A one-dimensional complex ABC with contact forces

The real line holds one particle A of mass 2 and charge −1, one particle B of mass 5 and charge −1 and one particle C of mass 5 and charge 2. H = Σpᵢ²/2mᵢ + Σgᵢⱼδ(xᵢ − xⱼ) over three pairs (ħ = 1), with the charges' products g(AB) = 1, g(AC) = −2 and g(BC) = −2. Is ABC stable, and where is the bottom E of its spectrum?

Decimal bounds, including those on the margin of stability, are rounded outwards (lower ones down, upper ones up). Percentages come from the printed bounds.

A pair of reduced mass μ has the cusp exp(−κ|x|), with κ = −μg: κ(AB) = −1 × 10/7 = −10/7, κ(AC) = 2 × 10/7 = 20/7 and κ(BC) = 2 × 5/2 = 5. So AC is bound at −½ × 20/7 × 2 = −20/7 and BC is bound at −½ × 5 × 2 = −5.

Hall–Post: the internal kinetic energy is the sum of the pairs' relative ones with weights (mᵢ + mⱼ)/12, and each weight divides that pair's energy. Dropping the AB repulsion leaves E ≥ −(20/7)/(7/12) − 5/(5/6) = −534/49 ≥ −10.8980.

Barta: E is at least the least Hψ/ψ of any positive ψ. The product ψ of the three cusps cancels every δ, and decays in each gap at the rate a = Σκ of the pairs spanning it. With vᵢ = −∂ᵢ ln ψ/mᵢ, the three orderings up to reflection have
ordering | a | v | Hψ/ψ = −Σ½mv² | probability
ABC | 10/7, 55/7 | −5/7, −9/7, 11/7 | −25/49 − 405/98 − 605/98 = −530/49 | 5/18
ACB | 10/7, 25/7 | −5/7, −3/7, 5/7 | −25/49 − 45/98 − 125/98 = −110/49 | 11/18
BAC | 25/7, 55/7 | −5/7, −15/7, 11/7 | −125/98 − 225/49 − 605/98 = −590/49 | 1/9
The least value, in BAC, proves E ≥ −590/49 ≥ −12.0409. The probabilities go as 1/Πa, and averaging gives E ≤ −40/7 ≤ −5.7142.

The v need not be a gradient. Squaring ∂ᵢ + mᵢvᵢ proves E ≥ −max Σ½mv² whenever the separation speeds of two neighbours, before and after their exchange, add up to at least −2g: −2 for AB, 4 for AC and 4 for BC. The optimum rounds to this, with v reversed and negated in mirror images.
ordering | v | Σ½mv²
ABC | −0.54, −1.03, 1.24 | 6.78785
ACB | −1.59, −0.55, 1.18 | 6.76535
BAC | −0.35, −1.86, 1.1 | 6.79085
In ACB, for instance, AC has 1.04 + 2.96 = 4 with CAB and CB has 1.73 + 2.27 = 4 with ABC. Hence E ≥ −6.79085.

For an upper bound, let the rate in a gap depend freely on the two groups that it separates: a = 2.1 for A–BC, 4.6 for B–AC and 7.1 for C–AB.
ordering | probability | v | Σ½mv² | contacts Σga
ABC | 0.3333 | −1.05, −1, 1.42 | 8.644 | 2.1 − 14.2 = −12.1
ACB | 0.5145 | −1.05, −0.5, 0.92 | 3.844 | −4.2 − 9.2 = −13.4
BAC | 0.1522 | −0.92, −1.25, 1.42 | 8.720 | 4.6 − 14.2 = −9.6
The unrounded entries give E ≤ −6.2029, and sums of 3, 8 and 24 such functions give −6.2843, −6.3671 and −6.3782 (0.41 s).

Against E ≤ −6.3782, relative gaps are 71% for Hall–Post, 89% for Barta and 6.3% for the unrounded v, whose bound is −6.7797 (5 ms). Dropping the AB repulsion lowers that to −8.139. Uncertified, the optimum's multipliers (and the trial state) give probability 0.395 (0.475) to ACB, 0.376 (0.359) to ABC and 0.229 (0.166) to BAC, while ⟨δ⟩ is 0.81 (1.26) for AB, 2.51 (2.27) for AC and 4.67 (4.74) for BC.

Thresholds are −5 for A + BC, −20/7 for B + AC and 0 for C + AB. So ABC is stable, by at least 1.3782 and at most 1.7797, against A + BC.